A one-dimensional cluster A₂B with contact forces

The real line holds two bosons A of mass 5 and one particle B of mass 9. H = Σpᵢ²/2mᵢ + Σgᵢⱼδ(xᵢ − xⱼ) over three pairs (ħ = 1), where g(AA) = −1 and g(AB) = −3. Is A₂B stable, and where is the bottom E of its spectrum?

Decimal bounds, including those on the margin of stability, are rounded outwards (lower ones down, upper ones up). Percentages come from the printed bounds.

A pair of reduced mass μ has the cusp exp(−κ|x|), with κ = −μg: κ(AA) = 1 × 5/2 = 5/2 and κ(AB) = 3 × 45/14 = 135/14. So A₂ is bound at −½ × 5/2 × 1 = −5/4 and AB is bound at −½ × 135/14 × 3 = −405/28.

Hall–Post: the internal kinetic energy is the sum of the pairs' relative ones with weights (mᵢ + mⱼ)/19, and each weight divides that pair's energy. That gives E ≥ −(5/4)/(10/19) − 2 × (405/28)/(14/19) = −16321/392 ≥ −41.6353.

Barta: E is at least the least Hψ/ψ of any positive ψ. The product ψ of the three cusps cancels every δ, and decays in each gap at the rate a = Σκ of the pairs spanning it. With vᵢ = −∂ᵢ ln ψ/mᵢ, the two orderings up to reflection have
ordering | a | v | Hψ/ψ = −Σ½mv² | probability
AAB | 85/7, 135/7 | −17/7, −10/7, 15/7 | −1445/98 − 250/49 − 2025/98 = −1985/49 | 34/61
ABA | 85/7, 85/7 | −17/7, 0, 17/7 | −1445/98 − 1445/98 = −1445/49 | 27/61
The least value, in AAB, proves E ≥ −1985/49 ≥ −40.5103. The probabilities go as 1/Πa, halved for ABA with no separate mirror image, and averaging gives E ≤ −15215/427 ≤ −35.6323.

The v need not be a gradient. Squaring ∂ᵢ + mᵢvᵢ proves E ≥ −max Σ½mv² whenever the separation speeds of two neighbours, before and after their exchange, add up to at least −2g: 2 for AA and 6 for AB. The optimum rounds to this, with v reversed and negated in mirror images.
ordering | v | Σ½mv²
AAB | −2.31, −1.31, 2.01 | 35.81095
ABA | −2.68, 0, 2.68 | 35.912
In AAB, for instance, AA has 2 × 1 = 2 and AB has 3.32 + 2.68 = 6 with ABA. Hence E ≥ −35.912.

For an upper bound, let the rate in a gap depend freely on the two groups that it separates: a = 12.5 for A–AB and 18.7 for B–A₂.
ordering | probability | v | Σ½mv² | contacts Σga
AAB | 0.5721 | −2.5, −1.24, 187/90 | 38.90 | −12.5 − 56.1 = −68.6
ABA | 0.4279 | −2.5, 0, 2.5 | 31.25 | −37.5 − 37.5 = −75
The unrounded entries give E ≤ −35.7144, and sums of 3, 8 and 24 such functions, with identical particles told apart and then symmetrized, give −35.7529, −35.7634 and −35.7650 (0.56 s).

Against E ≤ −35.7650, relative gaps are 16% for Hall–Post, 13% for Barta and 0.24% for the unrounded v, whose bound is −35.8517 (6 ms). Uncertified, the optimum's multipliers (and the trial state) give probability 0.597 (0.581) to AAB and 0.403 (0.419) to ABA, while ⟨δ⟩ is 6.89 (7.06) for AA and 10.80 (10.75) for AB.

Thresholds are −405/28 for A + AB and −5/4 for B + A₂. So A₂B is stable, by at least 21.3007 and at most 21.3875, against A + AB.